A spin glass with unequal bonds on the square tube, repeating every 20 sites

The infinite square tube consists of the integer points (x, y, z) with y and z each 0 or 1, with metric R² = x² + y² + z². Spins σ = ±1 have H = −Σ J σσ′, with bonds on the pairs at R² = 1. The couplings have period (5,0,0). A cell's sites are a (0,0,0), b (1,0,0), c (2,0,0), d (3,0,0), e (4,0,0), f (0,1,0), g (1,1,0), h (2,1,0), i (3,1,0), j (4,1,0), k (0,0,1), l (1,0,1), m (2,0,1), n (3,0,1), o (4,0,1), p (0,1,1), q (1,1,1), r (2,1,1), s (3,1,1), t (4,1,1). Two letters name a bond, which may cross into the next cell. Unless listed, J = 1.

Sample 1: J = −1 on ae, cd, fp, hi, hr, ij, jt, ns; J = −2 on bl, lm, no; J = 2 on af, ch, cm, lq, mn, qr, rs; J = −3 on bg, kl; J = 3 on fg, fj, gh.
Sample 2: J = −1 on bg, de, gq, hi, no; J = 2 on cm, is, kl, kp, ns, pt; J = −3 on af, bl; J = 3 on ab, fg, fp, jt, mr, qr.
Sample 3: J = −1 on ab, bg, bl, cd, de, fg, gh, ns; J = −2 on rs; J = 2 on di, lm, lq, pq, pt, st; J = −3 on ak, ij, qr; J = 3 on ej, fj, fp.
Sample 4: J = −1 on fg, rs; J = −2 on de, dn; J = 2 on ae, eo, fj, gh, hr, jt; J = −3 on bc, cd, hi, mn, ot; J = 3 on ak, di, is, kl, ko, lm, mr, pt.

Bound each sample's ground-state energy per cell, E₀, over all configurations of the infinite lattice.

Per cell, E = −S + 2W, where S is the sum of the strengths |J|, and W is that sum over the broken (positive) terms. A loop with a negative product of J is frustrated: it must break a bond. If such loops are weighted so that those through each term add to at most its strength, their total weight is at most W. Those tried here repeat no letter, and loops must close in the infinite lattice.

Sample 1 has S = 60. Its shortest candidates have 4 terms (abgf, aejf, aeok, afpk, bchg, cdnm, chrm, deji, deon, disn, ejto, fgqp, ghrq, klqp, lmrq, mnsr), and the best weights give W ≥ 8. Breaking ab, bc, dn, gq, kp, mr in every cell and ae, ej, eo, ij in 1/2 of the cells would pay for these, but gives afptok no break. Allowing up to 6 terms (64 candidates) gives 9.
The certificate puts weight 1 on abgf, aeok, bchg, cdnm, deji, ghrq, klqp, mnsr, bghcml. So E₀ ≥ −60 + 2·9 = −42.
Setting σ = −1 only on a, b, c, f, g, h, j, k, m, n breaks bg, dn, ej, gq, ko, kp, mr, so W = 9 and E₀ = −42. The shortest loops proved 89% of W. A ground state can break terms with spare strength only at zero density, and here these are af, bl, fg, fj, fp, hi, is, jt, kl, lm, lq, no, ot, pt, qr, rs, st.

Sample 2 has S = 62. Its shortest candidates have 4 terms (ablk, aejf, afpk, bchg, bcml, bgql, cdih, deji, fgqp, ghrq, hisr, nots), and the best weights give W ≥ 6. Breaking ak, bc, ej, gq, hi, no in every cell would pay for these, but gives ablkoe no break. Allowing up to 6 terms (64 candidates) gives 7.
The certificate puts weight 1 on ablk, bcml, deji, fgqp, hisr, nots, aeokpf. So E₀ ≥ −62 + 2·7 = −48.
Setting σ = +1 only on a, b breaks ae, ak, bc, de, gq, hi, no, so W = 7 and E₀ = −48. The shortest loops proved 86% of W. Strength is spare on ab, af, bg, bl, cd, ch, cm, dn, fg, fj, fp, gh, is, jt, kl, kp, lq, mn, mr, ns, pt, qr.

Sample 3 has S = 59. Its shortest candidates have 4 terms (abgf, ablk, aeok, afpk, bcml, cdih, cdnm, deon, disn, fgqp, hisr, ijts, lmrq, nots), and the best weights give W ≥ 8. Breaking af, bl, cd, eo, gq, is, mr, ns in every cell would pay for these, but gives abgfje no break. Allowing up to 6 terms (66 candidates) gives 9.
The certificate puts weight 1 on afpk, aeok, bcml, cdih, ijts, lmrq, nots, abgqlk, fghrqp. So E₀ ≥ −59 + 2·9 = −41.
Setting σ = +1 only on b, c, d, h, i, k, m, n, r breaks cd, fg, is, kl, ko, kp, lm, no, so W = 9 and E₀ = −41. The shortest loops proved 89% of W. Strength is spare on de, di, dn, ej, fj, fp, ij, mn, pq, pt, qr, rs.

Sample 4 has S = 74. Its shortest candidates have 4 terms (abgf, bchg, bcml, cdnm, deji, disn, ejto, fgqp, kotp, nots), and the best weights give W ≥ 6. Breaking ch, cm, ej, fg, kp, ns in every cell would pay for these, but gives afptok no break. Allowing up to 6 terms (60 candidates) gives 9.
The certificate puts weight 1 on bcml, bchg, deji, fgqp, kotp, nots, aeotjf, disrmn, dihrmn. So E₀ ≥ −74 + 2·9 = −56.
Setting σ = −1 only on c, e, i, j, n, o, s, t, and reversing all spins with each step of (5,0,0), breaks ch, cm, di, fg, ot, so W = 9 and E₀ = −56. The shortest loops proved 67% of W. Strength is spare on ab, ae, ak, bc, cd, de, eo, fj, gh, hi, hr, is, jt, kl, ko, lm, lq, mn, mr, pt, qr.

All this took 0.4 s, with the cell's loops already listed.